Three-spin clusters in a Heisenberg magnet on a graph of eight sites and eight bonds

Site i has spin sᵢ and spin vector Sᵢ (ħ = 1). Enclose the lowest eigenvalue E₀ of
  (a) H = S₁·S₂ + 2S₂·S₃ + S₂·S₄ + 2S₃·S₅ + S₄·S₆ + 2S₄·S₇ + S₅·S₈ + 2S₇·S₈, with all spins 1/2
  (b) H = 2S₁·S₂ + 4S₂·S₃ + S₂·S₄ + 2S₃·S₅ + 2S₄·S₆ + 4S₄·S₇ + 4S₅·S₈ + 2S₇·S₈, with all spins 1/2

Bounds are rounded outwards (lower ones down, upper ones up). Percentages come from the rounded numbers as printed.

(a) Giving each term its own lowest eigenvalue, E₀ ≥ −9. On the doublets of three spins ½, the swaps 2Sᵢ·Sⱼ + ½ act as reflections in mirrors 60° apart. So a cluster with couplings u, v, w has the levels −(u + v + w)/4 ± R/2, with R² = u² + v² + w² − uv − uw − vw, and a quartet at (u + v + w)/4. Split H into these parts:
  S₁·S₂ + S₂·S₃ has R² = 1 + 1 − 1 = 1, minimum −1
  S₂·S₃ + S₃·S₅ has R² = 1, minimum −1
  S₂·S₄ + S₄·S₆ has R² = 1, minimum −1
  S₃·S₅ + S₅·S₈ has R² = 1, minimum −1
  2S₄·S₇ + 2S₇·S₈ has R² = 4 + 4 − 4 = 4, minimum −2
The shared terms add up: 1 + 1 = 2 for S₂·S₃, S₃·S₅. So E₀ ≥ −6.

For an upper bound, take 2a + b − c − d, where a = (1,2)(3,5)(4,6)(7,8), b = (1,2)(3,5)(4,7)(6,8), c = (1,5)(2,3)(4,6)(7,8), d = (1,6)(2,3)(4,7)(5,8) are products of singlets (↑↓ − ↓↑)/√2. Between two of them, Sᵢ·Sⱼ is −3/4 or 3/4 times the overlap if their bonds link i to j in an odd or even number of steps, and otherwise 0. So
  ⟨a|H|a⟩ = (3/4)(−1 − 2 − 1 − 2) = −9/2
  ⟨a|b⟩ = 1/2, ⟨a|H|b⟩ = (3/8)(−1 − 2 − 1 − 2 − 2) = −3
  ⟨a|c⟩ = −1/2, ⟨a|H|c⟩ = (−3/8)(−1 − 2 − 2 − 1 − 2) = 3
  ⟨a|d⟩ = −1/8, ⟨a|H|d⟩ = (−3/32)(−1 − 2 − 1 − 2 − 1 − 2 − 1 − 2) = 9/8
  ⟨b|H|b⟩ = (3/4)(−1 − 2 − 2) = −15/4
  ⟨b|c⟩ = −1/4, ⟨b|H|c⟩ = (−3/16)(−1 − 2 − 2 − 1 − 2 − 2) = 15/8
  ⟨b|d⟩ = −1/4, ⟨b|H|d⟩ = (−3/16)(−1 − 2 − 2 − 2 − 1) = 3/2
  ⟨c|H|c⟩ = (3/4)(−2 − 1 − 2) = −15/4
  ⟨c|d⟩ = 1/4, ⟨c|H|d⟩ = (3/16)(−2 − 1 − 2 − 1 − 2) = −3/2
  ⟨d|H|d⟩ = (3/4)(−2 − 2 − 1) = −15/4
and ⟨H⟩ = [4·(−9/2) + 4·(−3) − 4·3 − 4·(9/8) − 15/4 − 2·(15/8) − 2·(3/2) − 15/4 + 2·(−3/2) − 15/4]/[4 + 4·(1/2) − 4·(−1/2) − 4·(−1/8) + 1 − 2·(−1/4) − 2·(−1/4) + 1 + 2·(1/4) + 1] = −135/26 ≤ −5.1923.

Hence −6 ≤ E₀ ≤ −5.1923, a gap of 16% of the trial energy's depth below the spectrum's mean (at 0). Numerically (uncertified) E₀ ≈ −5.3639, so the lower bound has 79% of the slack.

(b) Term by term, E₀ ≥ −63/4. Split H into these parts:
  2S₁·S₂ + (8/3)S₂·S₃ has R² = 4 + 64/9 − 16/3 = 52/9, minimum −7/6 − √13/3
  (4/3)S₂·S₃ + S₃·S₅ has R² = 16/9 + 1 − 4/3 = 13/9, minimum −7/12 − √13/6
  S₂·S₄ + (4/3)S₄·S₇ has R² = 1 + 16/9 − 4/3 = 13/9, minimum −7/12 − √13/6
  S₃·S₅ + (4/3)S₅·S₈ has R² = 13/9, minimum −7/12 − √13/6
  2S₄·S₆ + (8/3)S₄·S₇ has R² = 52/9, minimum −7/6 − √13/3
  (8/3)S₅·S₈ + 2S₇·S₈ has R² = 64/9 + 4 − 16/3 = 52/9, minimum −7/6 − √13/3
Here 8/3 + 4/3 = 4 for S₂·S₃; 1 + 1 = 2 for S₃·S₅; 4/3 + 8/3 = 4 for S₄·S₇, S₅·S₈. So E₀ ≥ −21/4 − 3√13/2 ≥ −10.6584.

For an upper bound, take −a + 2b + c − d, where a = (1,2)(3,6)(4,7)(5,8), b = (1,6)(2,3)(4,7)(5,8), c = (1,7)(2,3)(4,6)(5,8), d = (1,2)(3,5)(4,6)(7,8). So
  ⟨a|H|a⟩ = (3/4)(−2 − 4 − 4) = −15/2
  ⟨a|b⟩ = −1/2, ⟨a|H|b⟩ = (−3/8)(−2 − 4 − 4 − 4) = 21/4
  ⟨a|c⟩ = −1/4, ⟨a|H|c⟩ = (−3/16)(−2 − 4 − 1 − 2 − 4 − 4) = 51/16
  ⟨a|d⟩ = 1/4, ⟨a|H|d⟩ = (3/16)(−2 − 2 − 2 − 4 − 4 − 2) = −3
  ⟨b|H|b⟩ = (3/4)(−4 − 4 − 4) = −9
  ⟨b|c⟩ = 1/2, ⟨b|H|c⟩ = (3/8)(−4 − 2 − 4 − 4) = −21/4
  ⟨b|d⟩ = −1/8, ⟨b|H|d⟩ = (−3/32)(−2 − 4 − 1 − 2 − 2 − 4 − 4 − 2) = 63/32
  ⟨c|H|c⟩ = (3/4)(−4 − 2 − 4) = −15/2
  ⟨c|d⟩ = −1/4, ⟨c|H|d⟩ = (−3/16)(−2 − 4 − 2 − 2 − 4 − 2) = 3
  ⟨d|H|d⟩ = (3/4)(−2 − 2 − 2 − 2) = −6
and ⟨H⟩ = [−15/2 − 4·(21/4) − 2·(51/16) + 2·(−3) + 4·(−9) + 4·(−21/4) − 4·(63/32) − 15/2 − 2·3 − 6]/[1 − 4·(−1/2) − 2·(−1/4) + 2·(1/4) + 4 + 4·(1/2) − 4·(−1/8) + 1 − 2·(−1/4) + 1] = −501/52 ≤ −9.6346.

Hence −10.6584 ≤ E₀ ≤ −9.6346, a gap of 11% of the trial energy's depth below the spectrum's mean (at 0). Numerically E₀ ≈ −9.8739, so the lower bound has 77% of the slack.